Lower bounds from smaller clusters, for a negative biexciton with hole mass 1.5 and electron masses 2, 2 and 1

Five point charges move in continuous three-dimensional space, with H = Σ pᵢ²/2mᵢ + Σᵢ<ⱼ qᵢqⱼ/rᵢⱼ and ħ = 1. Particles 1 to 5 have charges −1, −1, +1, +1, −1 and masses 2, 2, 1.5, 1.5, 1. E is the bottom of the spectrum, at zero total momentum, with identical particles symmetric in space. Labels such as 13 name groups of particles. Bound E by splitting H.

Bounds are rounded outwards (lower ones down, upper ones up), with each ν in the sums over pairs rounded down. Gaps, and percentages of them, come from the printed numbers.

If H is split into pieces, E is at least the sum of their ground energies. An attraction −g/r with kinetic energy νk²/2, where the momentum k is conjugate to the separation, has the ground energy −g²/(2ν). An isolated pair has ν = 1/mᵢ + 1/mⱼ:
attracting pairs | g | ν | energy alone
13, 14, 23, 24 | 1 | 7/6 | −3/7
35, 45 | 1 | 5/3 | −0.3

Drop the repulsions (12, 15, 25, 34) and divide each particle's kinetic energy equally among its attractions. Rounded down, the pairs get ν₁₃ = ν₁₄ = ν₂₃ = ν₂₄ = 0.4722; ν₃₅ = ν₄₅ = 13/18, so E ≥ −½[4 × 1/0.4722 + 2 × 1/(13/18)] ≥ −5.6202. Better, particle 1 gives 0.5 to 13 and 0.5 to 14; 2 gives 0.5 to 23 and 0.5 to 24; 3 gives 0.46 to 13, 0.46 to 23 and 0.08 to 35; 4 gives 0.46 to 14, 0.46 to 24 and 0.08 to 45; 5 gives 0.5 to 35 and 0.5 to 45. Then ν₁₃ = ν₁₄ = ν₂₃ = ν₂₄ = 0.5566; ν₃₅ = ν₄₅ = 0.5533, and E ≥ −½[4 × 1/0.5566 + 2 × 1/0.5533] ≥ −5.4006.

At zero total momentum p₁ can be eliminated, and any combination Σcₙpₙ with cⱼ − cᵢ = 1 (and c₁ = 0) is conjugate to the separation of i and j. A semidefinite program picks
k₁₃ = 0.566p₂ + p₃ + 0.418p₄ + 0.567p₅, ν₁₃ = 0.779
k₁₄ = 0.566p₂ + 0.418p₃ + p₄ + 0.567p₅, ν₁₄ = 0.779
k₂₃ = −0.566p₂ + 0.434p₃ − 0.148p₄ + 0.001p₅, ν₂₃ = 0.779
k₂₄ = −0.566p₂ − 0.148p₃ + 0.434p₄ + 0.001p₅, ν₂₄ = 0.779
k₃₅ = −0.282p₃ + 0.097p₄ + 0.718p₅, ν₃₅ = 0.965
k₄₅ = 0.097p₃ − 0.282p₄ + 0.718p₅, ν₄₅ = 0.965
To three decimals, Σνk² is 0.998p₂² + 1.165p₃² + 1.165p₄² + 1.496p₅² + 0.998p₂·p₃ + 0.998p₂·p₄ + 0.998p₂·p₅ + 0.997p₃·p₄ + 0.997p₃·p₅ + 0.997p₄·p₅, and twice the kinetic energy is p₂² + 1.167p₃² + 1.167p₄² + 1.5p₅² + p₂·p₃ + p₂·p₄ + p₂·p₅ + p₃·p₄ + p₃·p₅ + p₄·p₅. Unrounded, the latter minus the former is positive semidefinite. So E ≥ −½[4 × 1/0.779 + 2 × 1/0.965] ≥ −3.6037.

A triple can also keep part of a repulsion. Each takes a positive part of the kinetic form, which fixes its three ν (rounded here, with their shares of the isolated values; the rest of each is spent in triples that lack that pair). Its energy is at least inf (hφ)/φ for its Hamiltonian h and any φ > 0 (Barta). Here log φ is a polynomial of 255 terms in compactified distances, and Bernstein expansions verify the infimum. With optimized shares:
134 (and likewise 234): potential −0.29/r₁₃ − 0.29/r₁₄ + 0.36/r₃₄, with ν₁₃ = 0.3174 (27%), ν₁₄ = 0.3174 (27%), ν₃₄ < 0.0001. Its pair 13 alone would have −0.1325, and the triple is above −0.13273.
123 (and likewise 124): potential −0.41/r₁₃ − 0.41/r₂₃ + 0.5/r₁₂, with ν₁₃ = 0.4247 (36%), ν₂₃ = 0.4247 (36%), ν₁₂ = 0.0011 (0.11%). Its pair 13 alone would have −0.1979, and the triple is above −0.19944.
135 (and likewise 145, 235, 245): potential −0.3/r₁₃ − 0.385/r₃₅ + 0.5/r₁₅, with ν₁₃ = 0.3041 (26%), ν₃₅ = 0.5009 (30%), ν₁₅ = 0.0244 (1.6%). Its pair 13 alone would have −0.1480, and the triple is above −0.14840.
345: potential −0.23/r₃₅ − 0.23/r₄₅ + 0.28/r₃₄, with ν₃₅ = 0.3633 (22%), ν₄₅ = 0.3633 (22%), ν₃₄ = 0.0014 (0.11%). Its pair 35 alone would have −0.07280, and the triple is above −0.07334.
So E ≥ −2 × 0.13273 − 2 × 0.19944 − 4 × 0.14840 − 0.07334 ≥ −1.3313.

From above, 300 correlated Gaussians give E ≤ −0.8884, in ball arithmetic. Relative to that energy:
pieces | E ≥ | gap | seconds
pairs, equal shares | −5.6202 | 533% | –
pairs, tuned shares | −5.4006 | 508% | –
pairs, mixed momenta | −3.6037 | 306% | 0.02
triples | −1.3313 | 50% | 69
Thus −1.3313 ≤ E ≤ −0.8884, from the row for triples. Triples close 84% of the gap that pairs leave.

The rest is uncertified. The triples' own trial energies add up to −1.3256, so up to about 1.3% of their gap comes from bounding them, and the rest from the splitting. With the repulsions dropped, the best triples would give about −3.49. In the Gaussian state the repulsion is 0.374 (12), 0.344 (15, 25) and 0.377 (34), or 40% of the pairs' gap of 2.7153. Each triple's mean in that state exceeds its bound. The last column is the loss, relative to |E|, of the best splitting without that triple and its copies.
triple | mean | excess, over all copies | loss without it
134 (×2) | −0.10623 | 0.05300 | 30%
123 (×2) | −0.15996 | 0.07896 | 34%
135 (×4) | −0.09492 | 0.21392 | 66%
345 | 0.02365 | 0.09699 | 4.7%

The relaxations' optimal ⟨1/r⟩, beside the Gaussian state's:
pairs | coupling | pairs' optimum | triples' optimum | Gaussians
12 | +1 | dropped | 0.045 | 0.374
13, 14, 23, 24 | −1 | 1.28 | 0.51 | 0.614
15, 25 | +1 | dropped | under 0.003 | 0.172
34 | +1 | dropped | 0.088 | 0.377
35, 45 | −1 | 1.04 | 0.37 | 0.207